Frustrating spins 5/2 on a tetrahedron with a dangling site

All 5 sites have spin s = 5/2. H = Σ J Sᵢ·Sⱼ over 7 bonds:
J = 2 on 1–2, 1–3, 1–4
J = 1 on 4–5
J = x on 2–3, 2–4, 3–4
As x rises from 0, bound the first point x* at which the ground state's total spin changes.

Bounds are rounded outwards (lower ones down, upper ones up), and the intercepts and slopes of the states' lines are rounded up. Percentages come from the printed bounds.

Write H = A + xB. For x ≤ 0, Lieb–Mattis applies to the sublattices {1,5} and {2,3,4}, of spins 2×5/2 = 5 and 3×5/2 = 15/2, so S = 5/2. Let E be the lowest energy with S = 5/2, and F that of the other 12 sectors. Certified diagonalization (<0.1 s) gives, at x = 0:
S | multiplets | energy ≥ | slope ⟨B⟩ ≤
1/2 | 45 | −40.094 | 4.632
3/2 | 84 | −45.000 | 11.027
5/2 | 111 | −49.932 | 18.429
7/2 | 120 | −48.649 | 18.092
9/2 | 115 | −46.850 | 17.812
11/2 | 100 | −44.400 | 17.740
The 7 sectors left out have energy ≥ −41.121.

Split B into solvable pieces, with S(…) summing spins:
  0.5 S(2,3,4)² ≥ 0.5×(1/2)×(3/2) = 0.375
Subtract the squares' s(s+1) terms, 1.5×8.75 = 13.125. So B ≥ 0.375 − 13.125 = −12.75. By Weyl, F ≥ −48.649 − 12.75x while E's state at x = 0 gives E ≤ −49.931 + 18.429x, so x* ≥ 1.282/31.179 ≥ 0.0411.

E and F are concave, so they lie above their chords and below their states' lines ⟨A⟩ + x⟨B⟩. The spin holds while one of E's lines is under F's chords, and has changed once one of F's lines is under E's chords. A coarse scan first finds the spin changed at x = 1, so start there.
x = 1: E ≥ −35.504 with line −36.669 + 1.167x, and F ≥ −35.767 (S = 1/2) with line −38.936 + 3.171x.
  −49.931 + 18.429x minus F's chord is −1.282 at 0 and 4.265 at 1, so x* ≥ 1×1.282/5.547 ≥ 0.23.
  −38.936 + 3.171x minus E's chord is 10.996 at 0 and −0.261 at 1, so x* ≤ 1×10.996/11.257 ≤ 0.98.
x = 0.5: E ≥ −40.887 with line −49.566 + 17.36x, and F ≥ −39.952 (S = 7/2) with line −47.93 + 15.959x.
  [0, 0.5] is safe: at worst, where two of E's lines meet at 0.365/1.069, −43.638 < −42.710.
  −49.566 + 17.36x minus F's chord is −0.934 at 0.5 and 3.561 at 1, so x* ≥ 0.5 + 0.5×0.934/4.495 ≥ 0.60.
  −38.936 + 3.171x minus E's chord is 3.5365 at 0.5 and −0.261 at 1, so x* ≤ 0.5 + 0.5×3.5365/3.7975 ≤ 0.97.
x = 0.8: E ≥ −36.415 with line −44.33 + 9.896x, and F ≥ −36.634 (S = 3/2) with line −43.356 + 8.404x.
  −49.566 + 17.36x minus F's chord is −0.934 at 0.5 and 0.956 at 0.8, so x* ≥ 0.5 + 0.3×0.934/1.89 ≥ 0.64.
  −43.356 + 8.404x minus E's chord is 1.733 at 0.5 and −0.2178 at 0.8, so x* ≤ 0.5 + 0.3×1.733/1.9508 ≤ 0.77.
x = 0.7: E ≥ −37.642 with line −47.637 + 14.281x, and F ≥ −37.542 (S = 3/2) with line −44.267 + 9.609x.
  [0.5, 0.7] is safe: at worst, at 0.7, −37.640 < −37.542.
  −47.637 + 14.281x minus F's chord is −0.0983 at 0.7 and 0.4218 at 0.8, so x* ≥ 0.7 + 0.1×0.0983/0.5201 ≥ 0.718.
  −44.267 + 9.609x minus E's chord is 0.1013 at 0.7 and −0.1648 at 0.8, so x* ≤ 0.7 + 0.1×0.1013/0.2661 ≤ 0.739.
x = 0.75: E ≥ −36.9725 with line −46.2458 + 12.3645x, and F ≥ −37.0726 (S = 3/2) with line −43.9077 + 9.1137x.
  −47.637 + 14.281x minus F's chord is −0.0983 at 0.7 and 0.14635 at 0.75, so x* ≥ 0.7 + 0.05×0.0983/0.24465 ≥ 0.7200.
  −43.9077 + 9.1137x minus E's chord is 0.11389 at 0.7 and −0.099925 at 0.75, so x* ≤ 0.7 + 0.05×0.11389/0.213815 ≤ 0.7267.
x = 0.725: E ≥ −37.295 with line −47.013 + 13.4043x, and F ≥ −37.3039 (S = 3/2) with line −44.1068 + 9.3834x.
  −47.013 + 13.4043x minus F's chord is −0.08799 at 0.7 and 0.0090175 at 0.725, so x* ≥ 0.7 + 0.025×0.08799/0.0970075 ≥ 0.7226.
  −44.1068 + 9.3834x minus E's chord is 0.10358 at 0.7 and −0.008835 at 0.725, so x* ≤ 0.7 + 0.025×0.10358/0.112415 ≤ 0.7231.

So 0.7226 ≤ x* ≤ 0.7231. The width is 0.069% of the lower end, and Weyl's bound reached 5.7% of that end. To first order in x, S = 3/2 would cross at (−45 + 49.932)/(18.429 − 11.027) ≈ 0.666. Classical spins start to cant near 0.667. Further diagonalization finds a ground state with S = 3/2 at x = 0.725; S = 1/2 at x = 1; S = 3/2 at x = 1.5; S = 5/2 at x = 2; S = 3/2 at x = 3; S = 7/2 at x = 5; S = 9/2 at x = 10.